Error bounds on the dipole moment μ_z of SiCl

SiCl has a bond of 2.08 Å, with z pointing from Si to Cl. Ĥ is the Coulomb Hamiltonian of 11 electrons (20 more are frozen) in 8 orbitals: 7σ² 8σ² 3π⁴ 9σ² 4π¹ of Hartree–Fock (ROHF) in cc-pVTZ, and the 2 virtual combinations closest to the STO-3G space. Its rounded integrals define a finite-basis problem, not the continuum one. Energies are in mEh, with totals counted from E(ROHF) = −748.448 Eh. The spin-averaged Fock levels are 7σ −1099 (91% on Cl), 8σ −632 (51% on Cl), 3π −485/−482, 9σ −429 (67% on Si), 4π −107/119 and 10σ 311 (75% on Si). Percentages are uncertified weights of orbitals on atoms and, below, of vectors in excitations i → a of the ROHF determinant (only the largest are listed).

ψ is the lowest of 252 ²B₁ states (in C₂v), and A is the dipole moment μ_z, Σqz over all charges q, about the centre of nuclear charge (in D). Operators are projected on these states. Atomic orbitals are the valence STO-3G functions, projected on the active orbitals and Löwdin-orthogonalized. Enclose ⟨A⟩ in ψ from the means E, a and standard deviations σ, Δ of Ĥ, A in trial states φ: configuration interaction truncated by excitation rank. A sharp floor under the second level may be used. Bounds are rounded outwards. Widths are taken from the printed bounds; other table entries, intermediate steps and diagnostics use unrounded values.

As an exception, ratios quoted in the text come from the printed numbers. Bounds on sin θ are rounded up, and the worst-case cos θ down.

The one-electron matrix of A has the rounded eigenvalues −6.89, −4.33, −4.21, −2.17, 2.95, 5.4, 5.78, 8.68, and the frozen electrons add 9.66. Filling the unrounded ones from either end with 6 up spins and 5 down spins gives A₋ = −14.3 ≤ A ≤ A₊ = 46.8. Shell by shell, ROHF gives 9.661 (frozen electrons) − 2×3.669 (7σ) − 2×0.501 (8σ) − 4×3.920 (3π) + 2×3.881 (9σ) + 5.464 (4π) ≈ −1.13. The determinant's Δ² = 2×3.87² (9σ → 10σ) + 2×1.86² (3π → 4π) + 1.77² (3π → 4π) + 2×0.940² (8σ → 10σ) + … ≈ 6.46², and its σ² = 163² is 17% 9σ² → 10σ², 14% 8σ² → 10σ² and 13% 8σ 9σ → 4π². The second ²B₁ level (90% 3π → 4π), rounded down, is β = 248. A verified Cholesky factorization of Ĥ − β plus a rank-one term proves that only ψ lies below it (this step needs the whole matrix, and is not timed below).

Write ψ = φ cos θ + χ sin θ, with χ ⊥ φ. Any admixture of levels above β adds to the spread of φ's energy, so (Temple, Eckart) tan θ ≤ σ/(β − E), which for CIS is 161.7/(248 + 0.6): at worst, sin θ = 0.546 and cos θ = 0.8377. If B ⪰ 0 has mean b in φ, Cauchy–Schwarz gives ⟨B⟩ ≥ ⟨ψ|B|φ⟩²/b ≥ (b cos θ − Δ sin θ)²/b for a positive bracket (Weinhold). Here a = −1.11 and Δ = 6.457. For B = A + 14.3 the bracket is 13.19×0.8377 − 6.457×0.546 = 7.52, so ⟨A⟩ ≥ −14.3 + 7.52²/13.19 ≈ −10.0. For B = 46.8 − A the bracket is 47.91×0.8377 − 6.457×0.546 = 36.61, so ⟨A⟩ ≤ 46.8 − 36.61²/47.91 ≈ 19.

The same steps for each trial state, with the milliseconds taken to find it, give:
φ | dimension | ms | E | σ | a | Δ | sin θ ≤ | lower | upper
ROHF | 1 | <0.1 | 0.0 | 163 | −1.13 | 6.46 | 0.549 | −10.1 | 19.0
CIS | 10 | 0.3 | −0.6 | 162 | −1.11 | 6.46 | 0.546 | −10.0 | 18.8
CISD | 57 | 0.3 | −25.6 | 40.2 | −0.89 | 6.11 | 0.146 | −2.9 | 1.9
CISDT | 152 | 1 | −26.2 | 20.5 | −0.90 | 6.04 | 0.0745 | −1.9 | 0.3
CISDTQ | 234 | 3 | −26.5 | 2.72 | −0.90 | 6.04 | 0.00990 | −1.02 | −0.77

The ROHF value, −1.132, is first excluded by CISDTQ, and that proves that correlation in this space raises ⟨A⟩ by 0.11 to 0.37 D. ⟨A⟩ is negative, as CISDTQ is the first to prove, so that the Cl end is the negative one. The width at CISDTQ is 108% of 0.232, the distance from ROHF's −1.132 to the uncertified true −0.900.

Diagonalization (uncertified) gives E₀ = −26.46 and ⟨A⟩ = −0.900, and locates the slack. For some of the trial states, the table compares the bound on sin θ that an exact E₀ would allow with the true value, and then shows what the error χ is made of and how much it changes ⟨A⟩:
φ | E − E₀ | Eckart's √((E − E₀)/(β − E₀)) | true sin θ | χ | unsigned cosine of χ and (A − a)φ | linear term, sin 2θ ⟨χ, Aφ⟩ | ⟨A⟩ − a
CIS | 26 | 0.31 | 0.17 | 94% doubles | 0.10 | 0.22 | 0.21
CISD | 0.83 | 0.056 | 0.023 | 69% triples | 0.049 | −0.014 | −0.0087
CISDT | 0.21 | 0.028 | 0.011 | 95% quadruples | 0.027 | 0.0034 | 0.0040
CISDTQ | 0.0025 | 0.0031 | 0.00097 | 96% 5-fold excitations | 0.011 | −0.00012 | −0.00011

At CISD, the bound on sin θ is 6.3 times the truth: it allows for an error only 274 above E₀, while the root-mean-square excitation is 1730. For CISD, (A − a)φ is 94% singles and χ mainly triples, and taking the two as parallel overstates the linear term 20-fold.

With CISDTQ's sin θ ≤ 0.00990, other observables are bounded too:
observable | range | ROHF | a | Δ | lower | upper
spin population of Cl, n↑ − n↓ on that atom for the largest S_z | [−2, 3] | 0.044 | 0.036 | 0.471 | 0.026 | 0.047
Si–Cl spin correlation, the scalar product of the valence spins on the two atoms | [−2.5, 0] | −0.354 | −0.419 | 0.567 | −0.431 | −0.408

Varying Si–Cl, with new orbitals, CISDTQ gives:
Si–Cl | β − E | σ | sin θ ≤ | range | a | Δ | lower | upper
1.80 Å | 331 | 2.67 | 0.00807 | [−12.3, 42.3] | 0.97 | 5.62 | 0.88 | 1.07
2.08 Å | 274 | 2.72 | 0.00990 | [−14.3, 46.8] | −0.90 | 6.04 | −1.02 | −0.77
2.40 Å | 222 | 2.88 | 0.0130 | [−16.2, 52.4] | −3.10 | 6.46 | −3.28 | −2.92
2.80 Å | 174 | 2.73 | 0.0158 | [−18.4, 59.7] | −5.71 | 6.96 | −5.94 | −5.47
3.30 Å | 135 | 1.95 | 0.0145 | [−20.7, 69.2] | −8.79 | 7.54 | −9.01 | −8.55

So ⟨A⟩ falls at each step from 1.80 Å to 3.30 Å, and it has opposite signs at 1.80 Å and 2.08 Å.